Boundary terms in a cluster bound for the extended Hubbard model on the honeycomb lattice at n = 1

Spin-½ electrons move on an infinite two-dimensional lattice with sites A and B in each cell. Each cell's bonds, with the far end's cell offset in brackets, are A–B, B–A(1,0), B–A(0,1). Each site has three bonds.

  H = Σ_bonds [−t T_ij + V q_i q_j] + Σ_sites (U/2) q_i²,

with T_ij = Σ_σ (c†_iσ c_jσ + h.c.) and q_i = n_i − 1. Here t = 1, V = 1 and U = 16. There is n = 1 electron per site, and e is the ground-state energy per site.

Take the cluster A01 B01 B10 A11, with sites numbered 1 to 4 in that order. Sites are named by position, so B10 is site B of cell (1,0). Which equalities between the means of equivalent operators raise its lower bound on e most, starting from equal weights?

Bounds are rounded outwards (lower ones down, upper ones up). Gaps and percentages come from the printed numbers.

Averaging a ground state over the lattice's symmetries keeps its energy and gives equivalent terms equal means. All sites are equivalent. So if a cluster operator h has the same total coefficient, for each type of term, as one cell of H, then 2e = ⟨h⟩, which is at least the lowest level λ of h over all sectors of particle number and Sᶻ. Particle–hole symmetry makes a chemical potential unnecessary. A cluster's means refer to the lowest state of h, or to a mixture if there are several. The cluster has the bonds 12 24 34. Equal weights give
  h = −(T_12 + T_24 + T_34) + 4(q_1² + q_2² + q_3² + q_4²) + (q_1 q_2 + q_2 q_4 + q_3 q_4),
and e ≥ −0.6260. The largest sector has 36 states. Some of the means that should agree are (uncertified)
  q_1² 0.063, q_2² 0.091;
  T_12 0.925, T_24 0.481;
  q_1 q_2 −0.060, q_2 q_4 −0.029.

Upper bounds come from trial states. Uncorrelated sites, filled at random so as to minimize just the on-site terms, have energy 0. A Hartree–Fock state (local spins up to 0.49, hardly any net spin) gives e ≤ −0.1981. Separate strips holding 11/12 of the bonds, in matrix-product states of bond dimension 120, give e ≤ −0.2212. A gap is the distance from a lower bound to −0.2212, relative to the energy 0.2212 gained over the uncorrelated sites.

If operators F and G are equivalent in the lattice, a multiple of F − G may be added to h, and the best one forces ⟨F⟩ = ⟨G⟩. Below, operators are averaged over the permutations generated by (1 3)(2 4). We write S_i for the spin at i and Y_ij = Σ_σ (c†_iσ c_jσ + h.c.)(n_i,−σ − n_j,−σ)². For the five types of operator whose means disagree most, among simple ones on up to three orbitals, imposing just the most violated relation gives
  Y_12 − Y_24, with mean 0.470: e ≥ −0.6024;
  T_12 − T_24, with mean 0.444: e ≥ −0.6038;
  S_2·S_4 − S_1·S_2, with mean 0.419: e ≥ −0.5928;
  q_2² T_34 − q_1² T_24, with mean 0.052: e ≥ −0.6029;
  q_1² S_2·S_4 − q_2² S_3·S_4, with mean 0.042: e ≥ −0.4887.
Each step below makes such trials and keeps the best, reoptimizing all coefficients. An arrow is a translation, and ~ another symmetry.
step | F | G | their sites | ⟨F⟩, ⟨G⟩ before | both after | lower bound | its rise as a share of the starting gap
1 | q_1² S_2·S_4 | q_2² S_3·S_4 | A01 B01 A11 ~ B01 B10 A11 | −0.0002, −0.042 | −0.004 | −0.4887 | 34%
2 | q_2² | q_1² | B01 ~ A01 | 0.081, 0.041 | 0.065 | −0.4835 | 1.3%
3 | T_12 | T_24 | A01 B01 ~ B01 A11 | 0.682, 0.553 | 0.619 | −0.4672 | 4.0%

Step 1 brings in operators that h did not contain. Rounded to three decimals, the final certificate adds to h
  0.608(q_1² S_2·S_4 − q_2² S_3·S_4) + 7.076(q_2² − q_1²) + 0.505(T_12 − T_24).
With 0, 1, 2, … electrons the lowest levels are about 19.00, 7.90, −0.28, −0.61, −0.934, −0.61, −0.28, 7.90, 19.00. The proved minimum gives e ≥ −0.9344/2 = −0.4672.

Optimizing the weights of H's terms imposes 3 relations and gives −0.4672. Whole families, with P_ij = c†_i↑ c†_i↓ c_j↓ c_j↑ + h.c. and X_ij = Σ_σ (c†_iσ c_jσ + h.c.)(n_i,−σ − ½), add next to nothing to that. The trials were of S_i·S_j, P_ij, X_ij, Y_ij, q_i² q_j², q_k² T_ij and q_k² S_i·S_j, alone and in combination.

The gap 0.2460 of the best bound splits among the terms of H by the difference of their uncertified means:
term | coefficient per site | mean in the bound | in the best trial state | part of the gap
q_i² | 8 | 0.0634 | 0.0280 | −0.283
T_ij | −1.5 | 0.6186 | 0.2879 | 0.496
q_i q_j | 1.5 | −0.0310 | −0.0091 | 0.033

Result: −0.4672 ≤ e ≤ −0.2212, a gap of 111%. The lower bound comes from step 3, as worked above. The best mean-field energy found, −0.1981, is too high by 0.0231 to 0.2691.